34 electrons with spin and two valleys in a two-dimensional parabolic dot

N = 34 electrons with spin and two valleys have H = Σ½(pᵢ² + rᵢ²) + ΣV(rᵢⱼ) on ℝ², in oscillator units, with V = 1/r for each of 561 pair distances r. E is the ground-state energy.

Bounds are rounded outwards (lower ones down, upper ones up), and the constants in the tangent bound in the safe direction. Gaps come from the printed numbers.

Filling shells gives 4 × 1 + 8 × 2 + 12 × 3 + 10 × 4 = 96 for V = 0, of which 95 is internal. Keeping fractions x of the internal kinetic energy and y of the trap leaves 95√(xy).

Tangent: convexity in r² gives 1/r ≥ 3/(2 × 3.5) − r²/(2 × 3.5³). Over 561 pairs that uses 34 × 1/3.5³ ≤ 0.793003 of the trap, so E ≥ 1 + 95√0.206997 + 841.5/3.5, at least 284.65.

Pairs: give them 0.4 of the kinetic energy and 0.88 of the trap, as 0.8p²/34 + 0.88r²/68 + 1/r each. Its levels are certified to be at least 0.4738 if even and 0.4759 if odd, and the Young diagram [4⁸,2] allows the most even pairs, (561 − 79)/2 = 241. So E ≥ 1 + 95√(0.6 × 0.12) + 241 × 0.4738 + 320 × 0.4759 ≥ 292.96. Giving them everything, as Hall and Post do, yields 291.01.

Onsager: centre a countercharge 34 on the centre of mass, ρ = 0, with surface density ∝ √(4.6² − ρ²). In the plane its potential is at least 25.5π(1 − ρ²/42.32)/4.6, and its self-energy is 346.8π/4.6. Spreading each electron on a sphere of radius 4.6/√102 costs at most √102/4.6. As field energy is positive, ΣV + 0.82303 × ½Σρᵢ² ≥ 1 × (355.273 − 74.649) up to rounding, so E ≥ 1 + 95√0.17697 + 280.624, at least 321.58.

From above, average the C(16, 10) determinants of least quanta at internal frequency Ω. By relative quanta q, with 1/r in units of √(πΩ/2):
q | pairs | ⟨1/r⟩ | product
0 | 6231/64 | 1 | 97.359
1 | 5735/32 | 1/2 | 89.609
2 | 6093/64 | 1/2 | 47.602
3 | 1805/16 | 3/8 | 42.305
4 | 2625/64 | 3/8 | 15.381
5 | 975/32 | 5/16 | 9.521
6 | 315/64 | 5/16 | 1.538
The sum is 303.315, so the energy is 1 + 47.5(Ω + 1/Ω) + 380.149√Ω, and Ω = 0.36 gives E ≤ 378.14.

Relative to the shift 378.14 − 96, the gaps are 33% for the tangent, 30% for pairs and 20% for Onsager, so 321.58 ≤ E ≤ 378.14.

For other N:
N | free | tangent point | tangent bound | radius | Onsager | Ω | upper
17 | 35 | 2.85 | 90.10 | 3.75 | 94.24 | 0.41 | 118.39
33 | 92 | 3.5 | 270.95 | 4.55 | 305.21 | 0.36 | 359.79
35 | 100 | 3.55 | 298.59 | 4.65 | 338.28 | 0.36 | 396.84
68 | 268 | 4.35 | 897.85 | 5.7 | 1075.49 | 0.32 | 1205.94